Two fermions and an impurity in a one-dimensional trap

Two identical fermions A of mass 6 and an atom B of mass 1 move on a continuous line, each in a harmonic trap with ħ = ω = 1. Pairs repel by gδ(x − x′), with g(AB) = 0.5. E is the lowest level of even parity of the internal motion, without the centre of mass's ½.

Bounds are rounded outwards (lower ones down, upper ones up). Gaps come from the printed numbers.

In mass-scaled coordinates this is a plane oscillator, where a pair of reduced mass μ makes a δ line of strength γ = g√μ: 0.5√(6/7) = 0.46291 for AB. Each ordering fills a wedge of angle φ, with cos²φ = 3 × (6/7)/6² = 1/14 (74.50°) for AAB and cos²φ = (6/7) × (6/7)/1² = 36/49 (31.00°) for ABA. Free levels are 3, 5, 5, 7, 7, 7, 9, 9, …, and hard cores on all three pairs give 1 + 180°/74.50° in AAB, so 3 ≤ E ≤ 3.417.

In the free state with (1, 1) quanta along and across AA, √π V = 2 × 0.46291 × 39/196 ≈ 0.184, so first order estimates 3 + 0.184/√π = 3.104.

Weinstein weakens each line by letting it act on only n Hermite modes. With G their free resolvent, each negative eigenvalue of 1/γ + G(ε) is a level lifted above ε. Take ε = 3.03 and the mode exp(−x²/2), which leaves 2.53 for the motion across. On one line G = Γ(−1.015)/2Γ(−0.515) = −9.3422. Between lines √π G = Σⱼ C(2j, j) 4⁻ʲ cos²ʲφ/(2j + 1 − ε):
AB and the other AB: −1/2.03 − (18/49)/0.03 + (486/2401)/1.97 + 0.124/3.97 + 0.0797/5.97 + …, so the whole series gives G = −7.0946.
On the normalized difference of the AB modes, 1/γ + G = 2.1602 − 9.3422 + 7.0946 ≈ −0.087. Of one free level under 3.03, none can stay, so E ≥ 3.03. At 3.08, 1.474 lifts zero of one, too few.

Rayleigh–Ritz with polynomials in each wedge's polar coordinates gives upper bounds. Gaps are relative to the shift from 3, about 0.0843.
n | trial functions | lower | upper | gap | time
1 | hard cores | 3.03 | 3.42 | 463% | 50 ms
2 | 10 | 3.0842 | 3.0901 | 7.0% | 60 ms
4 | 36 | 3.0842631 | 3.0842689 | 0.0069% | 70 ms
8 | 78 | 3.08426452 | 3.08426462 | 0.00012% | 0.12 s
So 3.08426452 ≤ E ≤ 3.08426462.

The same methods enclose the other low levels of this symmetry.
level | free | bounds (lower at n = 8) | all cores hard
second | 5 | [5.071652, 5.071653] | 3 + 180°/74.50° ≈ 5.416 in AAB
third | 5 | [5.193253, 5.193254] | 1 + 360°/74.50° ≈ 5.832 in AAB
fourth | 7 | [7.063532, 7.063533] | 5 + 180°/74.50° ≈ 7.416 in AAB
fifth | 7 | [7.163912, 7.163914] | 3 + 360°/74.50° ≈ 7.832 in AAB
sixth | 7 | [7.248206, 7.248211] | 1 + 540°/74.50° ≈ 8.248 in AAB

Scaling all couplings:
g(AB) | lower at n = 16 | upper
0.05 | 3.0101598 | 3.0101599
0.25 | 3.0465736 | 3.0465737
1 | 3.1411760 | 3.1411761
5 | 3.3019657 | 3.3019668